Two qubits with Heisenberg exchange, and one mode with transverse coupling

With Pauli matrices X, Y, Z and an untruncated oscillator a, in units of a's quantum,
H = Z₁ + Z₂ − 0.25(X₁X₂ + Y₁Y₂ + Z₁Z₂) + a†a + (X₁ + X₂)(a + a†).
Bound the ground energy E from below, by sums of squares and by constraints on the ground state's moments.

Bounds are rounded outwards (lower ones down, upper ones up). Gaps and percentages come from the printed numbers, unless stated otherwise.

H is real and commutes with Z₁Z₂(−1)^(a†a) and the relabelling (2 → 1, 1 → 2). A Ritz state with up to 20 quanta gives E ≤ −4.51782, which is S ≈ 2.27 below the uncoupled level at −2.250. Dropping the square A†A with A = X₁ + X₂ + a leaves −2 + Z₁ + Z₂ − 2.25X₁X₂ − 0.25(Y₁Y₂ + Z₁Z₂), so E ≥ −5.0785, a gap of 0.25 S.

Any other squares A†A may be dropped too, if what remains acts on the qubits alone. Letting A combine a, a† and qubit operators of the same symmetry gives −4.6151, closing 83% of that gap. Further terms in A, the best pair first, with the runners-up in brackets:
X₁X₂a and X₁X₂a†: −4.5332, 97% closed (in their place, the pair with Z₁Z₂a would reach about −4.5698 and that with Y₁Y₂a −4.5731).

Pruned and rounded, such a certificate is H = R + Σ Qᵢⱼvᵢ†vⱼ, with Q positive semidefinite and given by its lower triangle:
v = (X₁ + X₂, X₁Z₂ + Z₁X₂, a, a†, X₁X₂a, X₁X₂a†),
Q = [1; 0.268, 0.072; 0.5, 0.134, 0.25; −0.5, −0.134, −0.25, 0.25; 0.5, 0.134, 0.25, −0.25, 0.25; 0.5, 0.134, 0.25, −0.25, 0.25, 0.25].
Expanding reproduces H's terms with oscillators, here up to adjoints and relabelling:
X₁a: 0.5 − 0.5 + 0.5 + 0.5 = 1
a†a: 0.25 + 0.25 + 0.25 + 0.25 = 1
iY₁a: 0.134 − 0.134 = 0
X₁Z₂a: 0.134 − 0.134 = 0
a²: −0.25 + 0.25 = 0
X₁X₂a²: 0.25 − 0.25 = 0
X₁X₂a†a: 2·0.25 − 2·0.25 = 0
What remains is R = −2.644 + 0.464(Z₁ + Z₂) − 1.75X₁X₂ − 0.394Y₁Y₂ − 0.25Z₁Z₂, whose lowest eigenvalue gives E ≥ −4.538. This short version closes 96% of the first gap.

Allowing every A that is linear in the oscillator is the same as minimizing ⟨H⟩ over moments of degree 2 with all ⟨A†A⟩ ≥ 0, and gives −4.5324. An eigenstate also has ⟨[H, O]⟩ = 0, which that optimum violates. Of the most violated cases, these four gain most, with shares from unrounded bounds:
[H, X₁Z₂a] = −Z₂ − iX₁Y₂ − 0.5i(Y₁a − Y₂a) − X₁Z₂a + 2iY₁Z₂a − 2i(X₁Y₂a² + X₁Y₂a†a) has the mean −0.38. Imposed alone, it closes 36% of what is left.
[H, X₁X₂a²] = −2(X₁a + X₂a) − 2X₁X₂a² + 2i(X₁Y₂a² + Y₁X₂a²) has the mean 0.47. Imposed alone, it closes 14% of what is left.
[H, iY₁a] = −Z₁ − iY₁X₂ + 2X₁a − iY₁a − 0.5(X₁Z₂a − Z₁X₂a) − 2(Z₁a² + Z₁a†a) has the mean 0.38. Imposed alone, it closes 8.6% of what is left.
[H, X₁a] = −1 − X₁X₂ − X₁a + 2iY₁a − 0.5i(Y₁Z₂a − Z₁Y₂a) has the mean −0.0061. Imposed alone, it closes under 1% of what is left.
A ground state has ⟨O†[H, O]⟩ ≥ 0 as well, since O cannot lower its energy. One case limits the fourth moment:
O = a²: ⟨2(X₁a†²a + X₂a†²a) + 2a†²a²⟩ ≤ 0.

In the table O runs over the products whose commutator fits the degree, and ⟨Oᵢ†[H, Oⱼ]⟩ is a positive matrix.
constraints | moments | lower bound | gap/S | time
degree 2: squares | 19 | −4.5324 | 0.0064 | 10 ms
and [H, O] | 19 | −4.5212 | 0.0015 | 10 ms
and O†[H, O] | 19 | −4.5206 | 0.0012 | 30 ms
degree 4: squares alone | 44 | −4.5324 | 0.0064 | 20 ms
and O†[H, O] for O = a² | 44 | −4.5241 | 0.0028 | 20 ms
and [H, O] | 44 | −4.5191 | 5.6e-4 | 30 ms
and O†[H, O] | 44 | −4.51796* | 6.2e-5 | 70 ms
*Proved, but the solver was too inaccurate to tell whether these constraints give more.
Squares of degree 4 alone gain nothing, as their quartic terms cannot cancel. The solver's residuals are bounded with the ground state's ‖aᵏψ‖ ≤ 2ᵏ, which follows from taking those powers for O. Maximizing ⟨H⟩ under the last row's constraints gives E ≤ −4.51689 with no trial state.

With ⟨H⟩ held below the Ritz bound, the sixth row encloses these moments of the equal mixture of ground states:
moment | first row's optimum (uncertified) | proved
⟨Z₁⟩ | −0.282 | [−0.277, −0.267]
⟨X₁X₂⟩ | 0.924 | [0.916, 0.924]
⟨Y₁Y₂⟩ | −0.049 | [−0.005, 0.000]
⟨Z₁Z₂⟩ | 0.126 | [0.07, 0.09]
⟨X₁a⟩ | −1.842 | [−1.86, −1.83]
⟨a²⟩ | 3.684 | [3.66, 3.72]
⟨a†a⟩ | 3.650 | [3.61, 3.70]